Delsarte–Yudin and Cohn–Woo three-point bounds for 20 particles on the sphere S⁶ with the Riesz repulsion 1/√r

N = 20 classical particles lie on the unit sphere in ℝ⁷, and r is the chord between two. The energy E sums 1/√r over all 190 pairs, and E₀ is its minimum.

Bounds are rounded outwards (lower ones down, upper ones up). The percentages that pairs and triples leave or close come from the printed bounds, and shares of the slack are rounded so that they add up.

With t = x·y = 1 − r²/2, a pair has f(t) = 1/(2 − 2t)^(1/4). The zonal polynomials of S⁶ are P₁ = t, P₂ = (7t² − 1)/6, P₃ = (3t³ − t)/2, P₄ = (33t⁴ − 18t² + 1)/16, … By the addition theorem, each structure factor S_k = 1 + (1/10) Σ_pairs P_k(t) is a sum of squares. For h = Σ c_k P_k,
E = 200 c₀ − 10 h(1) + Σ_pairs (f − h) + 10 Σ_(k≥1) c_k S_k,
so E₀ ≥ 200 c₀ − 10 h(1) if h ≤ f and c₁, c₂, … ≥ 0.

Where should h touch f? The uniform moments are ⟨t^j⟩ = 0, 1/7, 0, 1/21, … If S₁ to S_m vanished, a particle's 19 partners would have Σ t^j = 20⟨t^j⟩ − 1 = −1, 13/7, −1, −1/21, … up to j = m. Rule m, the Gauss or Radau quadrature for these sums, puts w partners at each root t of a polynomial. As f's derivatives are nonnegative, its Hermite interpolant there is an h ≤ f. Each has c_k ≥ 0, and proves E₀ ≥ 10 Σ w f. The last column is the rule's own 1 + Σ w P_(m+1)(t), which no real configuration can make negative. All entries are calculated from the unrounded t and w.
m | polynomial | t (w) | f(t) | lower bound | S_(m+1)
1 | 19t + 1 | −1/19 (19) | 0.8302 | 157.73 | −2.1
2 | (t + 1)(21t − 1) | −1 (1.82), 1/21 (17.18) | 0.7071, 0.8512 | 159.110 | −1.2
3 | 14t² + 7t − 1 | −0.616 (4.38), 0.116 (14.62) | 0.7458, 0.8672 | 159.4574 | 1.4
At m = 4, the rule has a root outside (−1, 1). Rule 3 has S₅ = 1.8, S₆ = 0.56, S₇ = 0.67, S₈ = 1.2, S₉ = 1.1, and nothing negative up to k = 16, so by duality those degrees add nothing.

For an explicit h of degree 3, round the nodes to −0.6, −0.6, 0.1, 0.1 (doubled where h is tangent). Calculated unrounded and shown to 6 decimals, f's divided differences are
order 0: 0.747674, 0.747674, 0.86334, 0.86334
order 1: 0.116824, 0.165237, 0.239817
order 2: 0.069161, 0.106543
order 3: 0.053403
h = 0.747674 + 0.116824(t + 0.6) + 0.069161(t + 0.6)² + 0.053403(t + 0.6)²(t − 0.1)
= 0.840744 + 0.212634t + 0.127904t² + 0.053403t³
= 0.859016 + 0.230435 P₁ + 0.109632 P₂ + 0.035602 P₃.
Here f − h = (t + 0.6)²(t − 0.1)² f⁽⁴⁾(ξ)/24 ≥ 0, h(1) = 1.234685 and E₀ ≥ 159.456.

Could real particles follow rule 3? Call its shells A, B. The polynomials ℓ_a = Σ ℓ_ak P_k that are 1 on shell a and 0 on the others are 0.1584 − 1.3663 P₁, 0.8416 + 1.3663 P₁. Sums of their products would be uniform averages, so a pair in shell c, at t, would carry 20 Σ ℓ_ak ℓ_bk P_k(t)/n_k − ℓ_a(1)δ_bc − ℓ_b(1)δ_ac triangles with the other sides a and b, where n_k = 1, 7 counts harmonics. The table uses the unrounded t and ℓ.
ab on c | Gram determinant | count
AA on A | −0.606 | −0.367
AB on A | 0.316 | 3.744
BB on A | 0.577 | 10.88
AA on B | 0.316 | 1.12
AB on B | 0.577 | 3.256
BB on B | 0.963 | 10.367
The count is negative for AA on A. About one particle, each of its B partners would see others at azimuthal cosines −0.638 (×3.256), 0.104 (×10.367), so (from the unrounded values) their structure factors on S⁵ would start 0, 0, 0.27, 1.43, 1.77, 0.49.

For three distinct particles x, y, z let u = x·y, v = x·z, p = y·z − uv and q = (1 − u²)(1 − v²). The zonal polynomials of the azimuths about x become Q₀ = 1, Q₁ = p, Q₂ = (6p² − q)/5, Q₃ = (8p³ − 3pq)/5, Q₄ = (80p⁴ − 48p²q + 3q²)/35, Q₅ = (24p⁵ − 20p³q + 3pq²)/7, … Averaged over triples, M_k[i, j] = 18⟨u^i v^j Q_k⟩ + ⟨u^(i+j) (1 − u²)^k⟩ is positive semidefinite, by the same addition theorem, and the Gram determinant requires q ≥ p². A semidefinite program adds this up to total degree D, and interval arithmetic verifies its bound.
D | moments | nearest shells t (w) with w > 0.06, uncertified | lower bound | seconds
6 | 22 | −1 (0.2), −0.59 (4.1), −0.03 (2.5), 0.14 (12.3) | 159.4741 | 0.1
8 | 40 | −0.69 (3.2), −0.11 (4.7), 0.13 (10), 0.32 (1.2) | 159.5172 | 0.2
10 | 66 | −0.69 (3.2), −0.43 (0.1), −0.002 (10.2), 0.24 (5.5) | 159.5190 | 2.2
12 | 101 | −0.68 (3.3), 0 (10.3), 0.24 (5.4) | 159.5192 | 2.5
14 | 146 | −0.68 (3.3), 0 (10.3), 0.24 (5.4) | no gain | 3.5
16 | 203 | −0.68 (3.3), 0 (10.3), 0.24 (5.4) | no gain | 13

The best of 1000 numerical descents has, numerically, 4 kinds of site (8 + 4 + 4 + 4), with t from −0.793 to 0.301. Its verified energy gives 159.5192 ≤ E₀ ≤ 159.5430. Random positions average 164.563, so the correlation energy (the amount that the upper bound saves) is 5.020. Pairs alone leave 1.7% of the correlation energy. Triples close 19.5% of that at D = 6, 69.9% at D = 8, 72.0% at D = 10, 72.2% at D = 12, 72.2% at D = 14 and 72.2% at D = 16, leaving 0.47%.

At D = 8 the gain over pairs (uncertified) falls to 66% without M₀, 26% without M₁ and 58% without M₂. It stays above 95% without any one of q ≥ p², M₃ and M₄. At D = 16, S₁ to S₅ are 0, 0, 0.015, 1.6, 1.5 in the relaxed optimum (where 0 means under 10⁻⁴) and 1.4×10⁻⁹, 0.0025, 0.038, 1.7, 1.2 in the trial. On the trial, the certificate's slack comes from penalized triangles (69%), pairs off the contacts (10%), M₂ (10%), M₁ (10%) and smaller terms (1%). No pair's slack can exceed the gap, so interval bounds on it show that a ground state has every r ≥ 0.62.